Freezing one spin at a time: a lower bound for an 11-site piece of the triangular lattice in the attractive Hubbard model

The sites, with one orbital each, lie on a triangular grid:

 1   2   3   4   5   6
   7   8   9      10
        11

The 17 nearest-neighbour bonds are 1–2–3–4–5–6, 7–8–9, 1–7, 2–7, 2–8, 3–8, 3–9, 4–9, 5–10, 6–10, 8–11 and 9–11. The Hamiltonian is H = −t Σ hᵢⱼ + U Σ nᵢ↑nᵢ↓, where hᵢⱼ = Σσ (c†ᵢσ cⱼσ + h.c.) hops along a bond. Here t = 1 and U = −4, so energies are in units of t.

We bound E₀, the lowest energy of this finite lattice model with six electrons, from below using only 11×11 matrices.

Bounds are rounded outwards (lower ones down, upper ones up), unless marked “about”. Gaps and percentages come from the printed numbers.

The one-electron levels are −3.590, −2.233, −1.751, −0.689, 0.101, 0.673, 1 (twice), 1.669, 1.776 and 2.045, so six free electrons close a shell below a gap of 1.062. Minimizing the one-body part and the interaction separately gives about −27.15. From above, the best determinant found gives −18.840 and a Lanczos vector of spin 0 over 27,225 determinants gives E₀ ≤ −20.273, a correlation energy of 1.433.

Every multiplet has a state with three electrons of each spin. Write H = H↑ + H↓, where H↑ has the up spins' one-body terms and half of the interaction. The down electrons don't move in H↑ (a Falicov–Kimball model), so its minimum is found by freezing them on three sites, lowering those by 2, and filling the lowest three levels. H↓ has the same minimum. There are 165 patterns, in 129 symmetry classes, and all were bounded in interval arithmetic in <0.01 s. These are the lowest eight and the highest two. A bond is cut if just one of its ends holds a frozen electron.

frozen on | equivalent patterns | bonds cut | moving electrons there | energy ≥
{2, 5, 9} | 1 | 11 | 1.88 | −10.4793
{5, 7, 9} | 1 | 10 | 1.84 | −10.4280
{2, 6, 9} | 2 | 10 | 1.84 | −10.3561
{1, 5, 9} | 1 | 9 | 1.78 | −10.3102
{6, 7, 9} | 2 | 9 | 1.80 | −10.3054
{3, 5, 7} | 1 | 10 | 1.84 | −10.2865
{1, 5, 8} | 1 | 10 | 1.83 | −10.2524
{5, 7, 8} | 1 | 9 | 1.75 | −10.2304
{3, 8, 11} | 1 | 7 | 1.62 | −9.4736
{3, 9, 11} | 1 | 6 | 1.47 | −9.4619

With {2, 5, 9} frozen, the filled levels are −4.414, −3.265 and −2.800, and the next is −0.772. No pattern cuts more than its 11 bonds. Before rounding, the filled levels add up to the table's first energy, so E₀ ≥ 2×(−10.4793) = −20.9586. That closes 90% of the distance from −27.15 to the upper bound and leaves 48% of the correlation energy.

Nothing yet makes the frozen and the moving electrons share one density, as the two spins do at Sᶻ = 0 in any multiplet. Adding Σ wᵢ(nᵢ↑ − nᵢ↓) to H↑ and subtracting it from H↓ leaves H unchanged, and keeps the halves mirror images. A moving electron now pays wᵢ and a frozen one −wᵢ. The table gives mean densities per spin and site for the pattern above, each rounded on its own, and tuned values of w, with w₁ = 0.

equivalent sites | frozen | moving | trial state | w
1 | 0 | 0.12 | 0.24 | 0
2 | 1 | 0.60 | 0.34 | −0.28
3 | 0 | 0.14 | 0.22 | −0.12
4 | 0 | 0.14 | 0.18 | −0.03
5 | 1 | 0.66 | 0.41 | −0.58
6, 10 | 0 | 0.14 | 0.28 | −0.36
7 | 0 | 0.16 | 0.33 | −0.18
8 | 0 | 0.18 | 0.24 | −0.16
9 | 1 | 0.62 | 0.40 | −0.32
11 | 0 | 0.09 | 0.09 | 0.18

lowest patterns now | bonds cut | filled levels' sum ≥ | Σw over the pattern | energy ≥
{6, 7, 9} | 9 | −11.0902 | −0.86 | −10.2302
{3, 6, 7} | 9 | −10.8895 | −0.66 | −10.2295
{4, 6, 8} | 10 | −10.7789 | −0.55 | −10.2289
{5, 7, 9} | 10 | −11.3087 | −1.08 | −10.2287
{1, 5, 8} | 10 | −10.9682 | −0.74 | −10.2282
{1, 4, 8} | 10 | −10.4181 | −0.19 | −10.2281

So E₀ ≥ 2×(−10.2302) = −20.4604, and the gap shrinks by 73%, to 13% of the correlation energy. For other U and electron numbers N the same steps give:

U | N | a lowest pattern at w = 0 | bonds cut | E₀ ≥ | with tuned w | E₀ ≤ (determinant)
0.5 | 6 | {3, 4, 11} | 7 | −14.876 | −14.756 | −14.719
2 | 6 | {3, 4, 11} | 7 | −14.181 | −13.776 | −13.440
4 | 6 | {1, 3, 11} | 8 | −13.510 | −12.927 | −11.751
8 | 6 | {1, 6, 11} | 6 | −12.750 | −12.315 | −9.314
16 | 6 | {5, 6, 10} | 1 | −12.222 | −11.858 | −7.850
−4 | 2 | {8} | 5 | −8.554 | −8.232 | −7.861
−4 | 4 | {5, 8} | 8 | −15.022 | −14.574 | −13.591
−4 | 8 | {3, 5, 7, 11} | 12 | −25.441 | −25.275 | −23.030
−4 | 10 | {1, 4, 6, 8, 11} | 12 | −29.277 | −28.903 | −26.864
−4 | 12 | {1, 3, 4, 6, 7, 11} | 12 | −32.607 | −32.112 | −30.306